Is the ground state in a magnetic field rotationally symmetric?

(a) A particle in the plane has H = −∇² − BL + B²r²/4 + v, with L its angular momentum, B = 6 and v = r⁴/2 − 2r². Let E(m) be its lowest energy with L = m. Without a field the ground state has m = 0. Prove or refute that it still has.
(b) As in (a), with v = 2r⁴ − 2r².

Bounds are rounded outwards (lower ones down, upper ones up). Differences and percentages come from the rounded numbers as printed.

(a) For ψ = rᵐe^(imθ)f(r) with m ≥ 0, f is a radial function in 2m + 2 dimensions with V = v + B²r²/4 − mB, and E(−m) = E(m) + 2mB.

For m = 5, V = r⁴/2 + 7r² − 30. The state f = e^(−ar²/2) has ⟨rⁿ⁺²⟩/⟨rⁿ⟩ = (n + 12)/(2a), and kinetic energy 6a. So ⟨H⟩ = 6a + 21/a² + 42/a − 30, which has a minimum near a = 3.05, and a = 3 gives E(5) ≤ 18 + 7/3 + 14 − 30 = 13/3 < 4.34.

For m = 0, V = r⁴/2 + 7r². For real W(r), integrating ‖ψ′ + Wψ‖² by parts gives H = A†A + U, with A = d/dr + W and U = V + div W − W², where div W = W′ + W/r (it is enough to treat ψ that vanish near r = 0). As A†A ≥ 0, E(0) ≥ inf U, and a number lies under U if the difference can be written with no negative term. With W = ar, U = r⁴/2 + (7 − a²)r² + 2a, and inf U is largest near a = 2.71. For W = 11r/4,
  div W = 11/2 and W² = 121r²/16
  U = r⁴/2 − 9r²/16 + 11/2
  U − 16/3 = r⁴/2 − 9r²/16 + 1/6 = (1/2)(r² − 9/16)² + 13/1536 ≥ 0
so E(0) ≥ 16/3 > 5.33.

So the claim is false. Uncertified, the levels for m = 0 to 5 are 5.427, 4.980, 4.651, 4.435, 4.326 and 4.319. The proved E(0) − E(5) ≥ 5.33 − 4.34 = 0.99 is 89% of the numerical difference.

(b) For m = 0, V = 2r⁴ + 7r². The state ψ = e^(−ar²/2) has ⟨rⁿ⁺²⟩/⟨rⁿ⟩ = (n + 2)/(2a), and kinetic energy a. So ⟨H⟩ = a + 4/a² + 7/a, which has a minimum near a = 3.10, and a = 3 gives E(0) ≤ 3 + 4/9 + 7/3 = 52/9 < 5.778.

For m = 1, V = 2r⁴ + 7r² − 6. For real W(r), integrating ‖f′ + Wf‖² by parts gives H = A†A + U, with A = d/dr + W and U = V + div W − W², where div W = W′ + 3W/r (it is enough to treat f that vanish near r = 0). As A†A ≥ 0, E(1) ≥ inf U, and a number lies under U if the difference can be written with no negative term. With W = kr² + br + a, U = (2 − k²)r⁴ − 2bkr³ + (−2ak − b² + 7)r² + (5k − 2ab)r − a² + 4b − 6 + 3a/r, and inf U is largest near a = 0.112, b = 2.53 and k = 0.629. For W = 3r²/5 + 77r/30 + 1/10,
  div W = 3r + 154/15 + 3/(10r) and W² = 9r⁴/25 + 77r³/25 + 6037r²/900 + 77r/150 + 1/100
  U = 41r⁴/25 − 77r³/25 + 263r²/900 + 373r/150 + 1277/300 + 3/(10r)
  r(U − 3521/600) = 41r⁵/25 − 77r⁴/25 + 263r³/900 + 373r²/150 − 967r/600 + 3/10 = (r − 1)²[(41/25)r(r − 1/2)² + (46/25)(r − 3/8)² + r/45 + 83/22050] + (5041/39200)(r − 115/213)² ≥ 0
so E(1) ≥ 3521/600 > 5.868.

With the same W, each further unit of m adds 2W/r − B = 6r/5 − 13/15 + 1/(5r) to U, and 6r²/5 − 13r/15 + 1/5 = (6/5)(r − 13/36)² + 47/1080 ≥ 0. So the bound holds for every m ≥ 1, and the claim is true here.

Uncertified, the levels for m = 0 to 2 are 5.7681, 5.9295 and 6.4298. The proved E(1) − E(0) ≥ 5.868 − 5.778 = 0.09 is 56% of the numerical difference.